Can one electron bind four equal nuclei as a T? Bounding the critical charge with a few certificates

An electron moves around these fixed nuclei, whose positions in bohr are R times these (x, y, z):
  1: charge 1 at (−0.25, 0, 0)
  2: charge 1 at (0.75, 0, 0)
  3: charge 1 at (−0.25, 1, 0)
  4: charge 1 at (−0.25, −1, 0)
E(R) is the ground-state energy. In atomic units, without the constant repulsion between the nuclei, H = −∇²/2 + V, where V is the sum over the nuclei of −(charge)/(distance from the nucleus). Write Δ for ∇².

The nuclei repel with an energy C/R, where C, the sum of their inverse distances at R = 1, is just over 4.914. If every nucleus has charge Z ≤ 2 instead, and all distances are divided by Z, the total energy is Z²(E(R) + ZC/R). An atom and bare nuclei far apart have −Z²/2. So the shape is bound only if
  ZC < −R(E(R) + 1/2).
Variational calculations with many Gaussians find the right side largest near R = 2.8, where E ≈ −1.6184 makes it 3.132 (computed). So the condition can be met up to about Z = 0.637. The task is to prove, without a basis set, that the right side is at most K = 3.23 for every R up to 10.

A few values of R are enough. With lengths in units of R, R²H is the kinetic energy plus R times a fixed potential, so R²E(R) is a minimum of linear functions of R. It is therefore concave, and lies above its chords. It is 0 at R = 0. The claim is that it lies above the parabola −R²/2 − KR. If a proved bound E ≥ e puts it above by a margin
  m = R²(1/2 + e) + KR,
call √(2m) that point's radius. The chord between two points R₁ < R₂ stays above the parabola if R₂ − R₁ is at most the sum of their radii, since the tangent from each point touches the parabola one radius away. So it is enough to cover the range from 0 to 10 with intervals of these radii, the last of them centred at 10 or beyond.

The local energy of φ = exp(−S) is
  W = Hφ/φ = V + ΔS/2 − |∇S|²/2.
For any state ψ, integration by parts gives ⟨ψ|H − W|ψ⟩ = ∫|∇ψ − ψ∇φ/φ|²/2 ≥ 0, so E ≥ inf W (Barta's inequality). Here S must be finite inside the region. It may have cusps, but no kink across a surface, which would add a delta function to W. “Proved” means that W ≥ the bound was verified for all configurations by interval arithmetic on boxes, with 1/r as a coordinate far away, and with each pole bounded through its coefficient. Proved bounds on E, and their radii, are rounded down.

Terms that are alike share a coefficient, and are written as sums:
  Σ is over all the nuclei
  Σ_A is over nucleus 1
  Σ_B is over nucleus 2
  Σ_C is over nuclei 3 and 4
  Σ_K is over the pair (1, 2), 1.0R apart
  Σ_L is over the pairs (1, 3) and (1, 4), 1.0R apart
  Σ_M is over the pairs (2, 3) and (2, 4), 1.4R apart
  Σ_T is over the triples (1, 2, 3) and (1, 2, 4)
Inside a sum, a, b and d are the electron's distances from the first, second and third nucleus. So |∇a| = 1 and Δa = 2/a, and c = ∇a·∇b is the cosine of the angle between the directions to the two nuclei. Also r² = x² + y² + z².

Each new term in S comes from a scan of simple ones, with constants sized from the charges and the variational calculation at that R. Every candidate in turn is added, with all the coefficients roughly optimized, and one is picked by how much of the gap to the computed E it closes, with a penalty for its length. The other candidates shown are sampled afterwards, favouring those that gain, but leaving out any that beat it or nearly tie.

Round 1. Try R = 0.8. There E ≈ −3.66 (computed), which would allow a radius of 1.1. With only the terms Σ_A(a), Σ_B(a) and Σ_C(a), S loses too much of the margin. Try about 70 candidates for another term, including these:
  term | best bound | radius
  ln(Σ(exp(−1.2a))) | −3.80 | 0.97
  ln(Σ(exp(−0.5a))) | −3.87 | 0.92
  ln(1.5 Σ_A(exp(−2a)) + Σ_B(exp(−2a)) + Σ_C(exp(−2a))) | −3.75 | 1.0
Keep ln(1.5 Σ_A(exp(−2a)) + Σ_B(exp(−2a)) + Σ_C(exp(−2a))).
With S = 0.3 Σ_A(a) + 0.37 Σ_B(a) + 0.37 Σ_C(a) − 0.5 ln(1.5 Σ_A(exp(−2a)) + Σ_B(exp(−2a)) + Σ_C(exp(−2a))), E ≥ −3.78 is proved.
So m = 0.8²(1/2 − 3.78) + 3.23×0.8 ≈ 0.485, and the radius is at least 0.98, which reaches from 0 to 1.78. The intervals now reach R = 1.78.

Round 2. Step beyond the intervals by about the last radius, and try R = 2.6. There E ≈ −1.704 (computed), which would allow a radius of 0.72. The terms so far give at best −1.964 (computed), which loses too much of the margin. Try about 220 candidates for another term, including these:
  term | best bound | radius
  ln(Σ_A(exp(−0.8a)) + Σ_B(exp(−0.8a)) + 0.5 Σ_C(exp(−0.8a))) | −1.767 | none
  x²y²/(5 + r²)³ | −1.945 | none
  ln(2 Σ_A(exp(−a)) + Σ_B(exp(−a)) + Σ_C(exp(−a))) | −1.752 | none
  Σ_K(ln(a + b)) | −1.962 | none
Keep ln(2 Σ_A(exp(−a)) + Σ_B(exp(−a)) + Σ_C(exp(−a))). That is still too low, so try about 210 candidates for another term, including these:
  term | best bound | radius
  ln(Σ_A(exp(−a)) + 0.5 Σ_B(exp(−a)) + Σ_C(exp(−a))) | −1.738 | 0.24
  1/Σ(1/(0.5 + a)) | −1.752 | none
  Σ_L(ln(a² + b²)) | −1.750 | none
  ln(Σ_A(exp(−0.8a)) + 0.5 Σ_B(exp(−0.8a)) + Σ_C(exp(−0.8a))) | −1.741 | 0.13
Keep ln(Σ_A(exp(−a)) + 0.5 Σ_B(exp(−a)) + Σ_C(exp(−a))). That is still too low, so try about 200 candidates for another term, including these:
  term | best bound | radius
  1/Σ(a) | −1.734 | 0.34
  z²/(0.5 + r²) | −1.737 | 0.27
  z²/(2 + r²) | −1.737 | 0.27
Keep 1/Σ(a). That is still too low, so try about 190 candidates for another term, including these:
  term | best bound | radius
  x/(5 + r²)² | −1.727 | 0.45
  ln(Σ_A(exp(−2a)) + 1.5 Σ_B(exp(−2a)) + Σ_C(exp(−2a))) | −1.732 | 0.37
  x/(0.5 + r²)² | −1.733 | 0.35
  ln(5 + r²) | −1.733 | 0.35
Keep x/(5 + r²)². That is still too low, so try about 190 candidates for another term, including these:
  term | best bound | radius
  Σ_M(ab/(0.3 + a + b)) | −1.7266 | 0.46
  Σ_A(√(5 + a²)) | −1.7270 | 0.45
  Σ_L(ln(a² + b²)) | −1.7233 | 0.51
Keep Σ_L(ln(a² + b²)).
With S = 0.077 Σ_A(a) + 0.136 Σ_B(a) + 0.15 Σ_C(a) + 0.05 ln(1.5 Σ_A(exp(−2a)) + Σ_B(exp(−2a)) + Σ_C(exp(−2a))) − 1.56 ln(2 Σ_A(exp(−a)) + Σ_B(exp(−a)) + Σ_C(exp(−a))) + 0.34 ln(Σ_A(exp(−a)) + 0.5 Σ_B(exp(−a)) + Σ_C(exp(−a))) + 5/Σ(a) − 2.4x/(5 + r²)² + 0.05 Σ_L(ln(a² + b²)), E ≥ −1.725 is proved.
So m = 2.6²(1/2 − 1.725) + 3.23×2.6 ≈ 0.117, and the radius is at least 0.48, which reaches from 2.12 to 3.08. That leaves a hole between 1.78 and 2.12.

Round 3. Try R = 2, inside the hole. There E ≈ −2.043 (computed), which would allow a radius of 0.76.
With S = −0.06 Σ_A(a) + 0.11 Σ_B(a) + 0.225 Σ_C(a) + 0.05 ln(1.5 Σ_A(exp(−2a)) + Σ_B(exp(−2a)) + Σ_C(exp(−2a))) − 2 ln(2 Σ_A(exp(−a)) + Σ_B(exp(−a)) + Σ_C(exp(−a))) + 0.6 ln(Σ_A(exp(−a)) + 0.5 Σ_B(exp(−a)) + Σ_C(exp(−a))) + 1.5/Σ(a) − 2x/(5 + r²)² + 0.006 Σ_L(ln(a² + b²)), E ≥ −2.071 is proved.
So m = 2²(1/2 − 2.071) + 3.23×2 ≈ 0.176, and the radius is at least 0.59, which reaches from 1.41 to 2.59. The intervals now reach R = 3.08.

Round 4. Step beyond the intervals by about the last radius, and try R = 3.6. There E ≈ −1.363 (computed), which would allow a radius of 0.94. The terms so far give at best −1.3962 (computed), which loses too much of the margin. Try about 190 candidates for another term, including these:
  term | best bound | radius
  ln(Σ(exp(−0.5a))) | −1.3886 | 0.47
  ln(Σ(1/(5 + a)²)) | −1.3934 | 0.31
  Σ_L((a − b)²/(a + b)²) | −1.3951 | 0.23
  Σ_K(ln(5 + ab)) | −1.3893 | 0.45
Keep ln(Σ(exp(−0.5a))). That is still too low, so try about 170 candidates for another term, including these:
  term | best bound | radius
  ln(Σ(1/(5 + a)²)) | −1.3874 | 0.50
  ln(Σ_A(exp(−a)) + 2 Σ_B(exp(−a)) + Σ_C(exp(−a))) | −1.3860 | 0.54
  Σ_M(ln(a² + b²)) | −1.3823 | 0.62
  Σ_T(ln(a² + b² + d²)) | −1.3816 | 0.64
Keep Σ_T(ln(a² + b² + d²)).
With S = 0.119 Σ_A(a) + 0.0634 Σ_B(a) + 0.042 Σ_C(a) + 0.044 ln(1.5 Σ_A(exp(−2a)) + Σ_B(exp(−2a)) + Σ_C(exp(−2a))) − 1.14 ln(2 Σ_A(exp(−a)) + Σ_B(exp(−a)) + Σ_C(exp(−a))) + 0.3 ln(Σ_A(exp(−a)) + 0.5 Σ_B(exp(−a)) + Σ_C(exp(−a))) + 13/Σ(a) − 0.6x/(5 + r²)² + 0.02 Σ_L(ln(a² + b²)) − 0.8 ln(Σ(exp(−0.5a))) + 0.14 Σ_T(ln(a² + b² + d²)), E ≥ −1.384 is proved.
So m = 3.6²(1/2 − 1.384) + 3.23×3.6 ≈ 0.171, and the radius is at least 0.58, which reaches from 3.02 to 4.18. The intervals now reach R = 4.18.

Round 5. Step beyond the intervals by about the last radius, and try R = 4.7. There E ≈ −1.150 (computed), which would allow a radius of 1.3.
With S = 0.1 Σ_A(a) + 0.037 Σ_B(a) + 0.035 Σ_C(a) + 0.05 ln(1.5 Σ_A(exp(−2a)) + Σ_B(exp(−2a)) + Σ_C(exp(−2a))) − 1.1 ln(2 Σ_A(exp(−a)) + Σ_B(exp(−a)) + Σ_C(exp(−a))) + 0.3 ln(Σ_A(exp(−a)) + 0.5 Σ_B(exp(−a)) + Σ_C(exp(−a))) + 20/Σ(a) − 0.4x/(5 + r²)² − 0.01 Σ_L(ln(a² + b²)) − 0.8 ln(Σ(exp(−0.5a))) + 0.2 Σ_T(ln(a² + b² + d²)), E ≥ −1.171 is proved.
So m = 4.7²(1/2 − 1.171) + 3.23×4.7 ≈ 0.359, and the radius is at least 0.84, which reaches from 3.86 to 5.54. The intervals now reach R = 5.54.

Round 6. Step beyond the intervals by about the last radius, and try R = 6.3. There E ≈ −0.979 (computed), which would allow a radius of 1.6.
With S = 0.062 Σ_A(a) + 0.024 Σ_B(a) + 0.05 Σ_C(a) + 0.05 ln(1.5 Σ_A(exp(−2a)) + Σ_B(exp(−2a)) + Σ_C(exp(−2a))) − 1.1 ln(2 Σ_A(exp(−a)) + Σ_B(exp(−a)) + Σ_C(exp(−a))) + 0.3 ln(Σ_A(exp(−a)) + 0.5 Σ_B(exp(−a)) + Σ_C(exp(−a))) + 25/Σ(a) − 0.2x/(5 + r²)² − 0.05 Σ_L(ln(a² + b²)) − 0.7 ln(Σ(exp(−0.5a))) + 0.2 Σ_T(ln(a² + b² + d²)), E ≥ −0.991 is proved.
So m = 6.3²(1/2 − 0.991) + 3.23×6.3 ≈ 0.861, and the radius is at least 1.31, which reaches from 4.99 to 7.61. The intervals now reach R = 7.61.

Round 7. Step beyond the intervals by about the last radius, and try R = 8.8. There E ≈ −0.841 (computed), which would allow a radius of 2.0.
With S = 0.054 Σ_A(a) + 0.035 Σ_B(a) + 0.05 Σ_C(a) + 0.05 ln(1.5 Σ_A(exp(−2a)) + Σ_B(exp(−2a)) + Σ_C(exp(−2a))) − 1.2 ln(2 Σ_A(exp(−a)) + Σ_B(exp(−a)) + Σ_C(exp(−a))) + 0.4 ln(Σ_A(exp(−a)) + 0.5 Σ_B(exp(−a)) + Σ_C(exp(−a))) + 30/Σ(a) − 0.06 Σ_L(ln(a² + b²)) − 0.6 ln(Σ(exp(−0.5a))) + 0.09 Σ_T(ln(a² + b² + d²)), E ≥ −0.847 is proved.
So m = 8.8²(1/2 − 0.847) + 3.23×8.8 ≈ 1.55, and the radius is at least 1.76, which reaches from 7.04 to 10.56. The intervals now reach R = 10.56.

Round 8. The end of the range needs a certificate of its own, so try R = 10. There E ≈ −0.800 (computed), which would allow a radius of 2.1.
With S = 0.041 Σ_A(a) + 0.033 Σ_B(a) + 0.05 Σ_C(a) − 0.006 ln(1.5 Σ_A(exp(−2a)) + Σ_B(exp(−2a)) + Σ_C(exp(−2a))) − 1.2 ln(2 Σ_A(exp(−a)) + Σ_B(exp(−a)) + Σ_C(exp(−a))) + 0.6 ln(Σ_A(exp(−a)) + 0.5 Σ_B(exp(−a)) + Σ_C(exp(−a))) + 40/Σ(a) − 0.06 Σ_L(ln(a² + b²)) − 0.8 ln(Σ(exp(−0.5a))) + 0.1 Σ_T(ln(a² + b² + d²)), E ≥ −0.806 is proved.
So m = 10²(1/2 − 0.806) + 3.23×10 ≈ 1.70, and the radius is at least 1.84, which reaches from 8.16 to 11.84. The intervals now reach R = 11.84.

These 8 certificates prove E(R) ≥ −1/2 − 3.23/R for all R ≤ 10. So at none of those sizes can one electron bind this shape if 0.658 ≤ Z ≤ 2, where the lower end is just over K/C. In particular, H₄³⁺ is not bound in this shape at any of these sizes.